Delsarte–Yudin and Cohn–Woo three-point bounds for 45 particles on the sphere S⁴ with the logarithmic repulsion −ln r

N = 45 classical particles lie on the unit sphere in ℝ⁵, and r is the chord between two. The energy E sums −ln r over all 990 pairs, and E₀ is its minimum.

Bounds are rounded outwards (lower ones down, upper ones up). The percentages that pairs and triples leave or close come from the printed bounds.

With t = x·y = 1 − r²/2, a pair has f(t) = −½ ln(2 − 2t). The zonal polynomials of S⁴ are P₁ = t, P₂ = (5t² − 1)/4, P₃ = (7t³ − 3t)/4, P₄ = (21t⁴ − 14t² + 1)/8, P₅ = (33t⁵ − 30t³ + 5t)/8, P₆ = (429t⁶ − 495t⁴ + 135t² − 5)/64, … By the addition theorem, each structure factor S_k = 1 + (2/45) Σ_pairs P_k(t) is a sum of squares. For h = Σ c_k P_k,
E = 1012.5 c₀ − 22.5 h(1) + Σ_pairs (f − h) + 22.5 Σ_(k≥1) c_k S_k,
so E₀ ≥ 1012.5 c₀ − 22.5 h(1) if h ≤ f and c₁, c₂, … ≥ 0.

Where should h touch f? The uniform moments are ⟨t^j⟩ = 0, 1/5, 0, 3/35, 0, 1/21, … If S₁ to S_m vanished, a particle's 44 partners would have Σ t^j = 45⟨t^j⟩ − 1 = −1, 8, −1, 20/7, −1, 8/7, … up to j = m. Rule m, the Gauss or Radau quadrature for these sums, puts w partners at each root t of a polynomial. As f's derivatives are nonnegative, its Hermite interpolant there is an h ≤ f. Each has c_k ≥ 0, and proves E₀ ≥ 22.5 Σ w f. The last column is the rule's own 1 + Σ w P_(m+1)(t), which no real configuration can make negative. All entries are calculated from the unrounded t and w.
m | polynomial | t (w) | f(t) | lower bound | S_(m+1)
1 | 44t + 1 | −0.023 (44) | −0.3578 | −354.3 | −10
2 | (t + 1)(43t − 7) | −1 (7.02), 0.163 (36.98) | −0.6931, −0.2577 | −324.0 | −10
3 | 39t² + 4t − 7 | −0.478 (20.53), 0.375 (23.47) | −0.5419, −0.1112 | −309.04 | −3.5
4 | (t + 1)(49t² − 6t − 7) | −1 (1.88), −0.322 (23.29), 0.444 (18.84) | −0.6931, −0.4860, −0.05298 | −306.36 | −2.6
5 | 35t³ + 14t² − 11t − 2 | −0.725 (7.12), −0.162 (21.26), 0.487 (15.62) | −0.6191, −0.4216, −0.01304 | −305.449 | 0.66
At m = 6 the rule needs w = −1.5 at t = −1. Rule 5 has S₇ = 3.9, S₈ = 1.3, S₉ = −1.2, S₁₀ = 1.1, S₁₁ = 1.4. Imposing S_k ≥ 0 up to k = 20 gives −305.378.

For an explicit h of degree 5, round the nodes to −0.7, −0.7, −0.2, −0.2, 0.5, 0.5 (doubled where h is tangent). Calculated unrounded and shown to 6 decimals, f's divided differences are
order 0: −0.611888, −0.611888, −0.437734, −0.437734, 0, 0
order 1: 0.294118, 0.348307, 0.416667, 0.625335, 1
order 2: 0.108378, 0.13672, 0.298097, 0.535236
order 3: 0.056684, 0.134481, 0.338769
order 4: 0.064831, 0.17024
order 5: 0.087841
h = −0.611888 + 0.294118(t + 0.7) + 0.108378(t + 0.7)² + 0.056684(t + 0.7)²(t + 0.2) + 0.064831(t + 0.7)²(t + 0.2)² + 0.087841(t + 0.7)²(t + 0.2)²(t − 0.5)
= −0.346935 + 0.496485t + 0.244001t² + 0.19007t³ + 0.179024t⁴ + 0.087841t⁵
= −0.28279 + 0.598858 P₁ + 0.29068 P₂ + 0.154243 P₃ + 0.0682 P₄ + 0.021295 P₅.
Here f − h = (t + 0.7)²(t + 0.2)²(t − 0.5)² f⁽⁶⁾(ξ)/720 ≥ 0, h(1) = 0.8505 and E₀ ≥ −305.47.

Could real particles follow rule 5? Call its shells A, B, C. The polynomials ℓ_a = Σ ℓ_ak P_k that are 1 on shell a and 0 on the others are 0.1777 − 0.4763 P₁ + 1.173 P₂, 0.4185 − 0.6519 P₁ − 2.1908 P₂, 0.4038 + 1.1282 P₁ + 1.0178 P₂. Sums of their products would be uniform averages, so a pair in shell c, at t, would carry 45 Σ ℓ_ak ℓ_bk P_k(t)/n_k − ℓ_a(1)δ_bc − ℓ_b(1)δ_ac triangles with the other sides a and b, where n_k = 1, 5, 14 counts harmonics. The table uses the unrounded t and ℓ, and takes each triangle on one of its sides.
ab on c | Gram determinant | count
AA on A | −1.338 | −0.009
AB on A | −0.247 | 0.385
AC on A | 0.224 | 5.745
BB on A | 0.384 | 11.386
BC on A | 0.326 | 9.488
CC on A | −0.343 | 0.388
BB on B | 0.913 | 8.761
BC on B | 0.736 | 7.684
CC on B | 0.423 | 4.759
CC on C | 0.52 | 7.968
The count is negative for AA on A. The count is positive, although a negative determinant forbids the triangle, for AB on A and CC on A.

For three distinct particles x, y, z let u = x·y, v = x·z, p = y·z − uv and q = (1 − u²)(1 − v²). The zonal polynomials of the azimuths about x become Q₀ = 1, Q₁ = p, Q₂ = (4p² − q)/3, Q₃ = 2p³ − pq, Q₄ = (16p⁴ − 12p²q + q²)/5, Q₅ = (16p⁵ − 16p³q + 3pq²)/3, … Averaged over triples, M_k[i, j] = 43⟨u^i v^j Q_k⟩ + ⟨u^(i+j) (1 − u²)^k⟩ is positive semidefinite, by the same addition theorem, and the Gram determinant requires q ≥ p². A semidefinite program adds this up to total degree D, and interval arithmetic verifies its bound.
D | moments | nearest shells t (w) with w > 0.06, uncertified | lower bound | seconds
10 | 66 | −0.77 (4.8), −0.42 (7.5), −0.09 (16.7), 0.49 (15) | no gain | 0.7
12 | 101 | −0.77 (5), −0.4 (7.8), −0.09 (16.1), 0.14 (0.1), 0.49 (15) | −305.377 | 1.0
14 | 146 | …, −0.43 (3.7), −0.31 (5.6), −0.08 (14.4), 0.3 (0.5), 0.5 (14.6) | −305.366 | 3.0
16 | 203 | …, −0.39 (7.1), −0.17 (9.4), −0.005 (7.5), 0.3 (0.4), 0.5 (14.4) | −305.347 | 23

The best of 1000 numerical descents has, numerically, 23 kinds of site, with t from −0.888 to 0.622. Its verified energy gives −305.347 ≤ E₀ ≤ −305.189. Random positions average −273.72, so the correlation energy (the amount that the upper bound saves) is 31.47. Pairs alone leave 0.60% of the correlation energy. Triples close 0% of that at D = 10, 0.5% at D = 12, 6.3% at D = 14 and 16.4% at D = 16, leaving 0.50%.

At D = 16 the gain over pairs (uncertified) falls to 93% without q ≥ p², 94% without M₀, 19% without M₁, 24% without M₂, 16% without M₃, 69% without M₄ and 46% without M₅. These tests don't cover the other constraints. S₁ to S₉ are 0, 0, 0, 0.0027, 0, 1.1, 3.1, 1.0, 0.14 in the relaxed optimum (where 0 means under 10⁻⁴) and 0, 8.1×10⁻⁶, 0.0011, 0.0067, 0.026, 1.4, 2.7, 0.73, 0.44 in the trial. On the trial, the certificate's slack comes from penalized triangles (26%), M₅ (24%), M₂ (14%), M₃ (13%), M₄ (13%) and smaller terms (10%). No pair's slack can exceed the gap, so interval bounds on it show that a ground state has every r ≥ 0.27.